Quantum Max Cut on a graph with 7 vertices and 10 edges

On 7 qubits, hᵢⱼ = (1 − SWAPᵢⱼ)/2 projects on a singlet. Bound the top eigenvalue λ of Σ hᵢⱼ over the 10 edges 1–2, 1–4, 2–3, 3–4, 3–5, 3–6, 3–7, 4–5, 5–6, 6–7.

Bounds are rounded outwards (lower ones down, upper ones up). Percentages come from the printed bounds, and the share of λ that the matching achieves is rounded down.

Any state's score bounds λ from below. A maximum cut, {1,3,5,7} | {2,4,6}, misses 3–5, 3–7, and scores 8/2 as a product state. Singlets on the matching 1–4, 3–7, 5–6 leave 1/4 on the other edges, and score 3 + 7/4 = 4.75.

From above, a star of d edges has Σh ≤ (d+1)/2, so the positive parts of 2⟨h⟩ − 1 form a fractional matching. Its dual, yᵢ + yⱼ ≥ 1 with y = 1/2 on every vertex, gives λ ≤ (10 + 3.5)/2 = 6.75.

Squares of Hermitian operators are nonnegative, and expand by h² = h and {hᵢⱼ, hᵢₖ} = (hᵢⱼ + hᵢₖ − hⱼₖ)/2.
  (3 − 2(h₁₂ + h₁₄))² = 9 − 6(h₁₂ + h₁₄) − 2h₂₄, weight 6
  (3 − 2(h₁₂ + h₂₃))² = 9 − 6(h₁₂ + h₂₃) − 2h₁₃, weight 5
  (8 − 5h₂₃ − 3(h₃₄ + h₃₇) − 2h₃₅)² = 64 − 35h₂₃ − 24(h₃₄ + h₃₇) − 17h₃₅ − 7.5(h₂₄ + h₂₇) − 5h₂₅ − 3(h₄₅ + h₅₇) − 4.5h₄₇, weight 1
  (2 − (h₁₄ + h₃₄ + h₄₅))² = 4 − 2(h₁₄ + h₃₄ + h₄₅) − 0.5(h₁₃ + h₁₅ + h₃₅), weight 14
  (5 − 3(h₃₅ + h₄₅ + h₅₆))² = 25 − 12(h₃₅ + h₄₅ + h₅₆) − 4.5(h₃₄ + h₃₆ + h₄₆), weight 3
  (3 − h₃₆ − 2(h₅₆ + h₆₇))² = 9 − 3h₃₆ − 5(h₅₆ + h₆₇) − (h₃₅ + h₃₇) − 2h₅₇, weight 6
  (3 − 2(h₃₆ + h₃₇ + h₆₇))² = 9 − 6(h₃₆ + h₃₇ + h₆₇), weight 6
The weighted sum is ≥ 0, with constant 6×9 + 5×9 + 64 + 14×4 + 3×25 + 6×9 + 6×9 = 402. Dropping non-edges, each coefficient of −h should reach 66:
  1–2: 6×6 + 5×6 = 66
  1–4: 6×6 + 14×2 = 64, short by 2
  2–3: 5×6 + 35 = 65, short by 1
  3–4: 24 + 14×2 + 3×4.5 = 65.5, short by 0.5
  3–5: 17 + 14×0.5 + 3×12 + 6×1 = 66
  3–6: 3×4.5 + 6×3 + 6×6 = 67.5
  3–7: 24 + 6×1 + 6×6 = 66
  4–5: 3 + 14×2 + 3×12 = 67
  5–6: 3×12 + 6×5 = 66
  6–7: 6×5 + 6×6 = 66
Since h ≤ 1, λ ≤ (402 + 3.5)/66 < 6.1440.

Diagonalization certifies 5.66784 ≤ λ ≤ 5.66785. Measured from the lower end, the stars are 19% off and these squares 8.4%. At level k of a hierarchy, a semidefinite program finds the best sum of squares of degree-k polynomials in Paulis or swaps:
  Pauli level 1 (21 moments): λ ≤ 7.5821, 34% off
  swap level 1 (126 moments): λ ≤ 5.7437, 1.3% off
  Pauli level 2 (126 moments): λ ≤ 5.6913, 0.41% off
  swap level 2 (231 moments, 2 s): λ ≤ 5.66785, <0.001% off

Uncertified ⟨h⟩ at swap level 1 (in brackets, the top eigenstate): 0.74 (0.71) on 1–2, 0.71 (0.76) on 1–4, 0.70 (0.69) on 2–3, 0.57 (0.64) on 3–4, 0.27 (0.31) on 3–5, 0.29 (0.29) on 3–6, 0.51 (0.50) on 3–7, 0.52 (0.37) on 4–5, 0.79 (0.83) on 5–6, 0.63 (0.58) on 6–7. The relaxation puts 7.657 on the 21 pairs within {1…7}, where a total spin ≥ 1/2 allows (7 − 1)(7 + 3)/8 = 7.5. That constraint alone gives 5.7120, closing 42% of the gap.

Total spin 7/2 scores 0. For each lower total spin S, the top eigenvalue, and its bound from swap level 1 with ⟨hS²⟩ = S(S+1)⟨h⟩ imposed:
  S = 5/2, irrep [6,1], dimension 7 − 1 = 6: 3.071; bound 3.072
  S = 3/2, irrep [5,2], dimension 21 − 7 = 14: 4.605; bound 4.680
  S = 1/2, irrep [4,3], dimension 35 − 21 = 14: 5.668; bound 5.697
Only S = 1/2 has a bound reaching λ.

By the printed squares alone, the matching achieves 4.75/6.1440 ≥ 77.3% of λ.